Density-matrix bounds for H₂GeOH as it twists about Ge–O, (5e, 5o)

The model geometry is C1, with these bond lengths in Å: Ge–O 1.79; O–H1 0.96; Ge–H2 1.55; Ge–H3 1.56. Angles: H2–Ge–O 103°, H3–Ge–O 109°, H1–O–Ge 115°. Dihedrals: H2–Ge–O–H1 −169°, H3–Ge–O–H1 −51°. From there the two halves turn rigidly about Ge–O, until the dihedral H1–O–Ge–H2 is θ = 0°, 30°, 60°, 90°, 120°, 150° and 180°. At each point H is the Coulomb Hamiltonian of 5 electrons in the 5 natural orbitals of a doublet CASSCF/def2-SVP solution, with 19 inner orbitals kept full. This finite model is defined by its integrals in double precision, and its lower bounds say nothing about the continuum.

Orbitals at 180° (main atomic weights):
1: σ(Ge–O, Ge–H2); O 2p 43%, Ge 4s 19%, H2 1s 17%
2: σ(Ge–O, Ge–H2); H2 1s 35%, Ge 4p 31%, O 2p 26%
3: on Ge; Ge 4p 67%, Ge 4s 20%
4: σ*(Ge–O, Ge–H2); Ge 4p 30%, H2 1s 29%, Ge 4s 21%, non-valence 10%
5: σ*(Ge–O, Ge–H2); Ge 4p 54%, H2 1s 13%, non-valence 20%

E(θ) is H's lowest doublet eigenvalue, in millihartree (mEh) from −2151.626 hartree. The correlation energy will mean its depth below Φ, the high-spin determinant of these orbitals with most weight in that state. How do the lower bounds hold up along this path, and what do they prove about its shape?

Energy bounds are rounded outwards (lower ones down, upper ones up). The gaps and percentages that follow come from the printed numbers, and are rounded up where marked ≤.

⟨H⟩ is linear in the one- and two-electron density matrices (the moments), so its minimum under conditions that every state obeys is a lower bound, here certified in interval arithmetic. The minimizing moments are called the optimum. With annihilators a, occupations n = a†a and their total N, ⟨B†B⟩ ≥ 0 for any linear combination B of monomials aa (D), a†a† (Q) or a†a (G). For aaa (T1) or a†aa (T2), the three-electron terms cancel in ⟨B†B + BB†⟩ ≥ 0. With S_z = S = 1/2, the sum rules are ⟨X(N↑ − 3)⟩ = ⟨X(N↓ − 2)⟩ = ⟨XS₊⟩ = 0 for X = 1 or a†a.

Full CI gives the trial state Ψ, which is numerically exact, so the gaps below are the lower bounds' own slack.
θ | natural occupations | weight of Φ | correlation energy | E ≤
0° | 1.98 1.98 1.00 0.02 0.02 | 0.98 | 32.9 | −30.679
30° | 1.98 1.98 1.00 0.02 0.02 | 0.98 | 33.0 | −31.402
60° | 1.98 1.98 1.00 0.02 0.02 | 0.98 | 33.3 | −31.686
90° | 1.98 1.98 1.00 0.02 0.02 | 0.98 | 33.5 | −31.502
120° | 1.98 1.98 1.00 0.02 0.02 | 0.98 | 33.6 | −31.677
150° | 1.98 1.98 1.00 0.02 0.02 | 0.98 | 33.6 | −32.564
180° | 1.98 1.98 1.00 0.02 0.02 | 0.98 | 33.5 | −33.177

Lower bounds, with each gap as a share of the correlation energy:
θ | DQ | DQG | DQG+T1 | DQG+T1+T2
0° | −39.90 (28%) | −30.998 (0.97%) | −30.687 (0.024%) | −30.680 (≤ 0.0031%)
30° | −40.86 (29%) | −31.720 (0.96%) | −31.411 (0.027%) | −31.403 (≤ 0.0031%)
60° | −41.20 (29%) | −31.978 (0.88%) | −31.695 (0.027%) | −31.687 (≤ 0.0031%)
90° | −41.00 (28%) | −31.776 (0.82%) | −31.510 (0.024%) | −31.503 (≤ 0.0030%)
120° | −41.29 (29%) | −31.953 (0.82%) | −31.685 (0.024%) | −31.678 (≤ 0.0030%)
150° | −42.34 (29%) | −32.844 (0.83%) | −32.572 (0.024%) | −32.565 (≤ 0.0030%)
180° | −43.01 (29%) | −33.440 (0.79%) | −33.185 (0.024%) | −33.178 (≤ 0.0030%)
mean seconds | 0.07 | 0.1 | 0.2 | 1.3

Next is the DQG optimum, uncertified. An eigenvalue is the least value of a condition's mean square over B with coefficients of norm 1 (– if above −10⁻⁵).
θ | DQG gap | largest difference from Ψ's occupations | T1 eigenvalue | T2 eigenvalue | gap closed by T1
0° | 0.319 | 0.0004 | −0.00059 | −0.00089 | 97%
30° | 0.318 | 0.0004 | −0.00058 | −0.00089 | 97%
60° | 0.292 | 0.0003 | −0.00053 | −0.00083 | 97%
90° | 0.274 | 0.0003 | −0.00051 | −0.00079 | 97%
120° | 0.276 | 0.0003 | −0.00053 | −0.00080 | 97%
150° | 0.280 | 0.0003 | −0.00055 | −0.00081 | 97%
180° | 0.263 | 0.0003 | −0.00053 | −0.00078 | 97%

At 0°, where the DQG gap is largest in mEh, Ψ has the leading weights |22100⟩ 0.979, |11111⟩ 0.0070, |20120⟩ 0.0042 (digits are occupations of that point's natural orbitals, in order). The DQG optimum violates T1, for example on orbitals 2 [σ(Ge–O, Ge–H2)], 3 [on Ge] and 4, 5 [σ*(Ge–O, Ge–H2)]. Take B₁ = a₅↓a₃↓a₂↑ and B₂ = a₅↓a₄↓a₂↑ (braces are anticommutators).
rounded mean of | Ψ | DQG
{B₁†, B₁} = n₂↑n₃↓n₅↓ + (1−n₂↑)(1−n₃↓)(1−n₅↓) = 1 − n₂↑ − n₃↓ − n₅↓ + n₂↑n₃↓ + n₂↑n₅↓ + n₃↓n₅↓ | 0.00610 | 0.00521
{B₂†, B₂} = n₂↑n₄↓n₅↓ + (1−n₂↑)(1−n₄↓)(1−n₅↓) | 0.00156 | 0.00166
{B₁†, B₂} = [n₂↑n₅↓ − (1−n₂↑)(1−n₅↓)]a†₃↓a₄↓ = −(1 − n₂↑ − n₅↓)a†₃↓a₄↓ | −0.00301 | −0.00334
In the last column the cross term's size exceeds the Cauchy–Schwarz limit √(0.00521×0.00166) = 0.00294. For B = B₁ + 2B₂, ⟨B†B + BB†⟩ = 0.00521 + 4×0.00166 − 4×0.00334 = −0.00151, against 0.00030 in Ψ. Alone, this 2×2 block gives E ≥ −30.988, closing 3.1% of the gap.

That optimum also violates T2, for example on orbitals 1, 2 [σ(Ge–O, Ge–H2)]. For B = a†₂↑a₂↓a₁↓, {B†, B} = n₁↓(1−n₂↑)n₂↓ + (1−n₁↓)n₂↑(1−n₂↓) = n₂↑ − n₁↓n₂↑ + n₁↓n₂↓ − n₂↑n₂↓ has the mean 0.00004 in Ψ, but −0.00011 in that optimum. Alone, this inequality gains next to nothing.

At 180°, Ψ has the leading weights |22100⟩ 0.978, |11111⟩ 0.0063, |20120⟩ 0.0036. The DQG optimum violates T1, for example on orbitals 2 [σ(Ge–O, Ge–H2)], 3 [on Ge] and 4, 5 [σ*(Ge–O, Ge–H2)]. Take B₁ = a₅↓a₃↓a₂↑ and B₂ = a₅↓a₄↓a₂↑.
rounded mean of | Ψ | DQG
{B₁†, B₁} = n₂↑n₃↓n₅↓ + (1−n₂↑)(1−n₃↓)(1−n₅↓) = 1 − n₂↑ − n₃↓ − n₅↓ + n₂↑n₃↓ + n₂↑n₅↓ + n₃↓n₅↓ | 0.00556 | 0.00467
{B₂†, B₂} = n₂↑n₄↓n₅↓ + (1−n₂↑)(1−n₄↓)(1−n₅↓) | 0.00175 | 0.00187
{B₁†, B₂} = [n₂↑n₅↓ − (1−n₂↑)(1−n₅↓)]a†₃↓a₄↓ = −(1 − n₂↑ − n₅↓)a†₃↓a₄↓ | 0.00306 | 0.00325
In the last column the cross term's size exceeds the Cauchy–Schwarz limit √(0.00467×0.00187) = 0.00296. For B = B₁ − 2B₂, ⟨B†B + BB†⟩ = 0.00467 + 4×0.00187 − 4×0.00325 = −0.00085, against 0.00032 in Ψ. Alone, this 2×2 block gives E ≥ −33.435, closing 1.9% of the gap.

One point's lower bound and another's upper bound enclose E(0°) − E(180°), which the trial energies put at 2.498.
conditions | at least | at most | width over that
DQG | −30.998 − (−33.177) = 2.179 | −30.679 − (−33.440) = 2.761 | 23%
DQG+T1 | −30.687 − (−33.177) = 2.49 | −30.679 − (−33.185) = 2.506 | 0.64%
DQG+T1+T2 | −30.680 − (−33.177) = 2.497 | −30.679 − (−33.178) = 2.499 | 0.080%
DQG proves that 180° is the lowest of these points in this orbital space, whereas DQ cannot rule out 0°, 30°, 60°, 90°, 120° or 150°.